Three lower bounds compared for a linear-plus-quadratic potential in three dimensions

(a) A particle in three dimensions has H = −∇² + V with V = r²/20 + r/2 (ħ²/2m = 1). E₀ is its lowest energy. Bound E₀ by a solvable potential, by a factorization and by Temple's inequality.
(b) E₀ is its lowest energy with angular momentum ℓ = 1. The rest is as in (a).

Bounds are rounded outwards (lower ones down, upper ones up), and energy variances are rounded up. Gaps, percentages and ratios of misses come from the rounded numbers as printed.

(a) The ground state has no node, so work among radial states. Here ∇²ψ = ψ″ + 2ψ′/r, with weight r².

The Coulomb potential V₀ = −1/r has levels eₙ = −1/(4(n + 1)²). Since
  r(V − V₀ − 3/2) = r³/20 + r²/2 − 3r/2 + 1 = (r − 5/4)²(r/20 + 39/64) + (1/64)(r − 7/4)² ≥ 0
min–max gives E₀ ≥ −1/4 + 3/2 = 5/4.

For real W(r), integrating ‖ψ′ + Wψ‖² by parts gives H = A†A + U, with A = d/dr + W and U = V + div W − W², where div W = W′ + 2W/r (it is enough to treat ψ that vanish near r = 0). As A†A ≥ 0, E₀ ≥ inf U, and a number lies under U if the difference can be written with no negative term. With W = br + a, U = (1/20 − b²)r² + (1/2 − 2ab)r + 3b − a² + 2a/r, and inf U is largest near a = 0.360 and b = 0.224. For W = r/5 + 2/5,
  div W = 3/5 + 4/(5r) and W² = r²/25 + 4r/25 + 4/25
  U = r²/100 + 17r/50 + 11/25 + 4/(5r)
  r(U − 3/2) = r³/100 + 17r²/50 − 53r/50 + 4/5 = (r − 7/5)²(r/100 + 613/2000) + (123/2000)(r − 9/5)² ≥ 0
so E₀ ≥ 3/2 = 1.5.

Let E₁ be the next level in this sector. The Coulomb potential V₀ = −4/r has levels eₙ = −4/(n + 1)². Since
  r(V − V₀ − 63/20) = r³/20 + r²/2 − 63r/20 + 4 = (r − 7/3)²(r/20 + 11/15) + 1/135 ≥ 0
min–max gives E₁ ≥ −1 + 63/20 = 43/20 > 17/8. If E₁ ≥ ρ, then (H − E₀)(H − ρ) ≥ 0, so a state of mean energy η < ρ and variance σ² gives Temple's bounds η − σ²/(ρ − η) ≤ E₀ ≤ η.

For ψ = φ = e^(−3r/4), (H + 9/16)ψ = (r²/20 + r/2 + 3/(2r))φ. Averaging over the normalized φ², ⟨rⁿ⁺¹⟩/⟨rⁿ⟩ = 2(n + 3)/3, so ⟨1/r²⟩ = 9/8, ⟨1/r⟩ = 3/4, ⟨r⟩ = 2, ⟨r²⟩ = 16/3, ⟨r³⟩ = 160/9 and ⟨r⁴⟩ = 640/9. Then
  (ψ, (H + 9/16)ψ) = ⟨r²/20 + r/2 + 3/(2r)⟩ = 4/15 + 1 + 9/8 = 287/120
  ‖(H + 9/16)ψ‖² = ⟨r⁴/400 + r³/20 + r²/4 + 3r/20 + 3/2 + 9/(4r²)⟩ = 8/45 + 8/9 + 4/3 + 3/10 + 3/2 + 81/32 = 1077/160
so η = −9/16 + 287/120 = 439/240 and σ² = 1077/160 − (287/120)² < 1.02. Thus E₀ ≥ 439/240 − 1.02/(17/8 − 439/240) > −1.62.

So 1.50 ≤ E₀ ≤ 1.83, a gap of 20% of the zero-point energy. Numerically (uncertified) E₀ ≈ 1.676. On the same scale the lower bounds 1.25, 1.50 and −1.62 miss it by 25%, 11% and 197%, and the upper by 9.2%. Here the factorization comes 0.426/0.176 ≈ 2.4 times closer than the solvable potential.

(b) Writing ψ = rYf(r), with Y a spherical harmonic, makes f a radial function in 5 dimensions, with ∇²f = f″ + 4f′/r and weight r⁴.

The Coulomb potential V₀ = −4/r has levels eₙ = −4/(n + 2)². Since
  r(V − V₀ − 63/20) = r³/20 + r²/2 − 63r/20 + 4 = (r − 7/3)²(r/20 + 11/15) + 1/135 ≥ 0
min–max gives E₀ ≥ −1 + 63/20 = 43/20.

For real W(r), integrating ‖f′ + Wf‖² by parts gives H = A†A + U, with A = d/dr + W and U = V + div W − W², where div W = W′ + 4W/r (it is enough to treat f that vanish near r = 0). With W = br + a, U = (1/20 − b²)r² + (1/2 − 2ab)r + 5b − a² + 4a/r, and inf U is largest near a = 0.399 and b = 0.224. For W = 5r/24 + 5/12,
  div W = 25/24 + 5/(3r) and W² = 25r²/576 + 25r/144 + 25/144
  U = 19r²/2880 + 47r/144 + 125/144 + 5/(3r)
  r(U − 19/8) = 19r³/2880 + 47r²/144 − 217r/144 + 5/3 = (r − 2)²(19r/2880 + 1/60) + (121/360)(r − 24/11)² ≥ 0
so E₀ ≥ 19/8 = 2.375.

The Coulomb potential V₀ = −6/r has levels eₙ = −9/(n + 2)². Since
  r(V − V₀ − 59/15) = r³/20 + r²/2 − 59r/15 + 6 = (r − 8/3)²(r/20 + 11/120) + (27/40)(r − 76/27)² ≥ 0
min–max gives E₁ ≥ −1 + 59/15 = 44/15 > 35/12.

For f = φ = e^(−r), (H + 1)f = (r²/20 + r/2 + 4/r)φ. Averaging over the normalized φ², ⟨rⁿ⁺¹⟩/⟨rⁿ⟩ = (n + 5)/2, so ⟨1/r²⟩ = 1/3, ⟨1/r⟩ = 1/2, ⟨r⟩ = 5/2, ⟨r²⟩ = 15/2, ⟨r³⟩ = 105/4 and ⟨r⁴⟩ = 105. Then
  (f, (H + 1)f) = ⟨r²/20 + r/2 + 4/r⟩ = 3/8 + 5/4 + 2 = 29/8
  ‖(H + 1)f‖² = ⟨r⁴/400 + r³/20 + r²/4 + 2r/5 + 4 + 16/r²⟩ = 21/80 + 21/16 + 15/8 + 1 + 4 + 16/3 = 827/60
so η = −1 + 29/8 = 21/8 and σ² = 827/60 − (29/8)² = 617/960. Thus E₀ ≥ 21/8 − (617/960)/(35/12 − 21/8) = 59/140 > 0.421.

So 2.375 ≤ E₀ ≤ 2.625, a gap of 10% of the height above the bottom of the well. Numerically (uncertified) E₀ ≈ 2.4970. On the same scale the lower bounds 2.150, 2.375 and 0.421 miss it by 14%, 4.9% and 83%, and the upper by 5.1%. Here the factorization comes 0.347/0.122 ≈ 2.8 times closer than the solvable potential.